Two-electron density-matrix bounds for triplet FeH⁻, (8e, 6o)

The bond length is set to 1.56 Å. H is the Coulomb Hamiltonian of 8 electrons in the 6 natural orbitals of a ³A₂ CASSCF/def2-SVP solution, with 10 inner orbitals (6 a₁, 2 b₁, 2 b₂) kept full. This finite model is defined by its integrals in double precision, and its lower bounds say nothing about the continuum.

Orbitals (C2v labels; main atomic weights):
1 (a₁): σ*; H 1s 47%, Fe 4s 25%, non-valence 12%
2 (b₁), 3 (b₂): Fe 3dπ
4 (a₁), 5 (a₂): Fe 3dδ
6 (a₁): σ on Fe; Fe 3d 83%, H 1s 11%

The determinant Φ with occupations |222110⟩ and unpaired spins up lies at −1262.6586 hartree. E is H's lowest triplet eigenvalue, in millihartree (mEh) from there, and −E will be called the correlation energy. How closely does each positivity condition bound E, and what does it forbid?

Energy bounds are rounded outwards (lower ones down, upper ones up). The gaps and percentages that follow come from the printed numbers, and are rounded down where marked ≥.

⟨H⟩ is linear in the one- and two-electron density matrices (the moments), so its minimum under conditions that every state obeys is a lower bound, here certified in interval arithmetic. The minimizing moments are called the optimum. With annihilators a, occupations n = a†a and their total N, ⟨B†B⟩ ≥ 0 for any linear combination B of monomials aa (D), a†a† (Q) or a†a (G). For aaa (T1) or a†aa (T2), the three-electron terms cancel in ⟨B†B + BB†⟩ ≥ 0. With S_z = S = 1, the sum rules are ⟨X(N↑ − 5)⟩ = ⟨X(N↓ − 3)⟩ = ⟨XS₊⟩ = 0 for X = 1 or a†a. They fix 10 ↑↑, 15 ↑↓ and 3 ↓↓ electron pairs, and 0, 3 and 3 hole pairs. The 276 distinct moments fill blocks of these sizes.
operators | A₁ | A₂ | B₁ | B₂
D, Q, ΔS_z = 0 | 12 | 8 | 8 | 8
D, Q, ΔS_z = ±1 | 3 | 4 | 4 | 4
G, ΔS_z = 0 | 24 | 16 | 16 | 16
G, ΔS_z = ±1 | 12 | 8 | 8 | 8
T1, ΔS_z = ±1/2 | 21 | 23 | 23 | 23
T1, ΔS_z = ±3/2 | 2 | 6 | 6 | 6
T2, ΔS_z = ±1/2 | 81 | 75 | 75 | 75
T2, ΔS_z = ±3/2 | 21 | 23 | 23 | 23

H couples Φ by V = 31 mEh to a function with occupations |211220⟩ that lies Δ = 90 above it, so those two alone reach about Δ/2 − √(V² + Δ²/4) = −9.6. Full CI (28 ³A₂ functions) gives a state Ψ with the leading weights |222110⟩ 0.866, |211220⟩ 0.088, |122111⟩ 0.017, |220112⟩ 0.0079, |202112⟩ 0.0079, |022112⟩ 0.0048 and occupations 1.972, 1.888, 1.888, 1.090, 1.090, 0.073. Another triplet lies only about 11 mEh higher, so an optimum may resemble a mixture of states more than Ψ. Ψ proves E ≤ −24.725 and is numerically exact, so a lower bound's gap to that is its own slack. Among cheaper upper bounds, CISD (17 functions) gives −23.56 and CISDT (27 functions) gives −24.34, with excitations counted by orbital occupations.

In the ladder, Pauli caps each spin orbital at one electron. An eigenvalue is the least value of a condition's mean square over B with coefficients of norm 1, and the last column has those below −10⁻⁵ of the next two conditions, at each optimum.
conditions | E ≥ | gap | gap over −E | seconds | eigenvalues
D | −2109 | 2084.275 | 8430% | 0.03 | Q −3.0, G −8.8
D+Pauli | −1082 | 1057.275 | 4276% | 0.03 | Q −1.0, G −3.3
DQ | −60.1 | 35.375 | 143% | 0.04 | G −0.22, T1 −0.26
DG | −77.4 | 52.675 | 213% | 0.06 | Q −0.22, T1 −0.16
DQG | −34.16 | 9.435 | 38% | 0.07 | T1 −0.077, T2 −0.099
DQG+T1 | −25.736 | 1.011 | 4.1% | 0.2 | T2 −0.0067
DQG+T2 | −25.307 | 0.582 | 2.4% | 0.6 | T1 −0.0072
DQG+T1+T2 | −25.001 | 0.276 | 1.1% | 0.7 | –

D alone lets orbital 1 [σ*] hold 3.72 electrons, and Pauli closes 49% of the D gap.

The D+Pauli optimum violates Q, for example on orbitals 1 [σ*] and 3 [Fe 3dπ]. For B = a†₁↑a†₃↑, B†B = (1−n₁↑)(1−n₃↑) = 1 − n₁↑ − n₃↑ + n₁↑n₃↑ has the rounded mean 0.000 in Ψ, but −0.935 in that optimum. In all, Q closes 97% of the D+Pauli gap. Imposing this inequality alone gives E ≥ −1075, or 0.7% of the gain from Q. All of Q on these 2 orbitals gives E ≥ −972, or 11% of that gain.

The DQ optimum violates G, for example on orbitals 4 [Fe 3dδ] and 6 [σ on Fe]. Take B₁ = a†₆↑a₄↓ and B₂ = a†₄↑a₆↓.
rounded mean of | Ψ | DQ
B₁†B₁ = n₄↓(1−n₆↑) = n₄↓ − n₄↓n₆↑ | 0.089 | 0.128
B₂†B₂ = (1−n₄↑)n₆↓ = n₆↓ − n₄↑n₆↓ | 0.003 | 0.022
B₁†B₂ = a†₄↓a₆↑a†₄↑a₆↓ = −a†₄↑a†₄↓a₆↓a₆↑ | 0.017 | 0.194
For B = B₁ − B₂, the last column gives ⟨B†B⟩ = 0.128 + 0.022 − 2×0.194 = −0.238, against 0.058 in Ψ. In all, G closes 73% of the DQ gap. Imposing this 2×2 block alone gives E ≥ −59.4, or 2.7% of the gain from G. All of G on these 2 orbitals gives E ≥ −59.3, or 3.1% of that gain.

The DG optimum violates Q, for example on orbitals 2, 3 [Fe 3dπ] and 4, 5 [Fe 3dδ]. Take B₁ = a†₂↑a†₃↑ and B₂ = a†₄↑a†₅↑.
rounded mean of | Ψ | DG
B₁†B₁ = (1−n₂↑)(1−n₃↑) = 1 − n₂↑ − n₃↑ + n₂↑n₃↑ | 0.000 | 0.063
B₂†B₂ = (1−n₄↑)(1−n₅↑) = 1 − n₄↑ − n₅↑ + n₄↑n₅↑ | 0.000 | −0.020
B₁†B₂ = a₃↑a₂↑a†₄↑a†₅↑ = a†₄↑a†₅↑a₃↑a₂↑ | 0.000 | 0.113
The last column's −0.020 for B₂ is already impossible, and the cross term makes it worse. For B = B₁ − B₂, ⟨B†B⟩ = 0.063 − 0.020 − 2×0.113 = −0.183, against 0.000 in Ψ. In all, Q closes 82% of the DG gap. Imposing this 2×2 block alone gives E ≥ −76.5, or 2.1% of the gain from Q. All of Q on these 4 orbitals gives E ≥ −67.5, or 23% of that gain.

The DQG optimum violates T1, for example on orbitals 2, 3 [Fe 3dπ], 4, 5 [Fe 3dδ] and 6 [σ on Fe]. Take B₁ = a₆↑a₅↓a₄↓ and B₂ = a₆↑a₃↓a₂↓ (braces are anticommutators).
rounded mean of | Ψ | DQG
{B₁†, B₁} = n₄↓n₅↓n₆↑ + (1−n₄↓)(1−n₅↓)(1−n₆↑) = 1 − n₄↓ − n₅↓ − n₆↑ + n₄↓n₅↓ + n₄↓n₆↑ + n₅↓n₆↑ | 0.871 | 0.790
{B₂†, B₂} = n₂↓n₃↓n₆↑ + (1−n₂↓)(1−n₃↓)(1−n₆↑) | 0.106 | 0.019
{B₁†, B₂} = [n₆↑ + (1−n₆↑)]a†₄↓a†₅↓a₃↓a₂↓ = a†₄↓a†₅↓a₃↓a₂↓ | 0.280 | 0.260
In the last column the cross term's size exceeds the Cauchy–Schwarz limit √(0.790×0.019) = 0.123. For B = B₁ − 3B₂, ⟨B†B + BB†⟩ = 0.790 + 9×0.019 − 6×0.260 = −0.599, against 0.145 in Ψ. In all, T1 closes 89% of the DQG gap. Imposing this 2×2 block alone gives E ≥ −33.46, or 8.3% of the gain from T1. All of T1 on these 5 orbitals gives E ≥ −27.62, or 78% of that gain.

The DQG optimum violates T2, for example on orbitals 2, 3 [Fe 3dπ], 4, 5 [Fe 3dδ] and 6 [σ on Fe]. Take B₁ = a†₆↑a₃↓a₂↓ and B₂ = a†₆↑a₅↓a₄↓.
rounded mean of | Ψ | DQG
{B₁†, B₁} = n₂↓n₃↓(1−n₆↑) + (1−n₂↓)(1−n₃↓)n₆↑ = n₆↑ + n₂↓n₃↓ − n₂↓n₆↑ − n₃↓n₆↑ | 0.877 | 0.826
{B₂†, B₂} = n₄↓n₅↓(1−n₆↑) + (1−n₄↓)(1−n₅↓)n₆↑ | 0.113 | 0.029
{B₁†, B₂} = [(1−n₆↑) + n₆↑]a†₂↓a†₃↓a₅↓a₄↓ = a†₂↓a†₃↓a₅↓a₄↓ | 0.280 | 0.260
In the last column the cross term's size exceeds the Cauchy–Schwarz limit √(0.826×0.029) = 0.155. For B = B₁ − 3B₂, ⟨B†B + BB†⟩ = 0.826 + 9×0.029 − 6×0.260 = −0.473, against 0.214 in Ψ. In all, T2 closes 94% of the DQG gap. Imposing this 2×2 block alone gives E ≥ −33.50, or 7.5% of the gain from T2. All of T2 on these 5 orbitals gives E ≥ −28.02, or 69% of that gain.

The DQG+T1 optimum violates T2, for example on orbitals 1 [σ*], 4, 5 [Fe 3dδ] and 6 [σ on Fe]. Take B₁ = a†₆↑a₅↑a₄↑, B₂ = a†₁↓a₅↓a₄↑ and B₃ = a†₁↓a₅↑a₄↓.
rounded mean of | Ψ | DQG+T1
{B₁†, B₁} = n₄↑n₅↑(1−n₆↑) + (1−n₄↑)(1−n₅↑)n₆↑ = n₆↑ + n₄↑n₅↑ − n₄↑n₆↑ − n₅↑n₆↑ | 0.9588 | 0.9418
{B₂†, B₂} = (1−n₁↓)n₄↑n₅↓ + n₁↓(1−n₄↑)(1−n₅↓) | 0.0050 | 0.0030
{B₃†, B₃} = (1−n₁↓)n₄↓n₅↑ + n₁↓(1−n₄↓)(1−n₅↑) | 0.0050 | 0.0030
{B₁†, B₂} = [n₄↑ + (1−n₄↑)]a†₁↓a†₅↑a₆↑a₅↓ = a†₁↓a†₅↑a₆↑a₅↓ | 0.0600 | 0.0655
{B₁†, B₃} = [n₅↑ + (1−n₅↑)]a†₁↓a†₄↑a₆↑a₄↓ = a†₁↓a†₄↑a₆↑a₄↓ | 0.0600 | 0.0655
{B₂†, B₃} = [(1−n₁↓) + n₁↓]a†₄↑a†₅↓a₅↑a₄↓ = a†₄↑a†₅↓a₅↑a₄↓ | 0.0042 | 0.0006
For B = B₁ − 5B₂ − 5B₃, the last column gives ⟨B†B + BB†⟩ = 0.9418 + 25×0.0030 + 25×0.0030 − 10×0.0655 − 10×0.0655 + 50×0.0006 = −0.1882, against 0.2188 in Ψ. In all, T2 closes 73% of the DQG+T1 gap. Imposing this 3×3 block alone gives E ≥ −25.690, or 6.3% of the gain from T2. All of T2 on these 4 orbitals gives E ≥ −25.680, or 7.6% of that gain.

The optima's moments, here and above, are uncertified. In this selection, n with no arrow counts both spins, and S is an orbital's spin.
rounded mean of | Ψ | DQG+T1+T2 | DQG+T1 | DQG | DQ
n₁ | 1.972 | 1.972 | 1.968 | 1.965 | 1.977
n₂, n₃ | 1.888 | 1.861 | 1.851 | 1.729 | 1.298
n₄, n₅ | 1.090 | 1.108 | 1.120 | 1.138 | 1.355
n₆ | 0.073 | 0.090 | 0.090 | 0.300 | 0.717
a†₆↑a†₆↓a₂↓a₂↑ | −0.083 | −0.082 | −0.083 | −0.120 | 0.031
a†₆↑a†₆↓a₁↓a₁↑ | −0.071 | −0.071 | −0.075 | −0.064 | −0.016
a†₆↑a†₆↓a₄↓a₄↑ | −0.017 | −0.016 | −0.013 | −0.018 | −0.194
S₄·S₅ | 0.226 | 0.212 | 0.207 | 0.179 | 0.000
S₂·S₃ | 0.024 | 0.022 | 0.023 | 0.028 | −0.118

So −25.001 ≤ E ≤ −24.725. CISD provably holds at least 23.56/34.16 ≥ 68.9% of the correlation energy by DQG, and 23.56/25.001 ≥ 94.2% by DQG+T1+T2.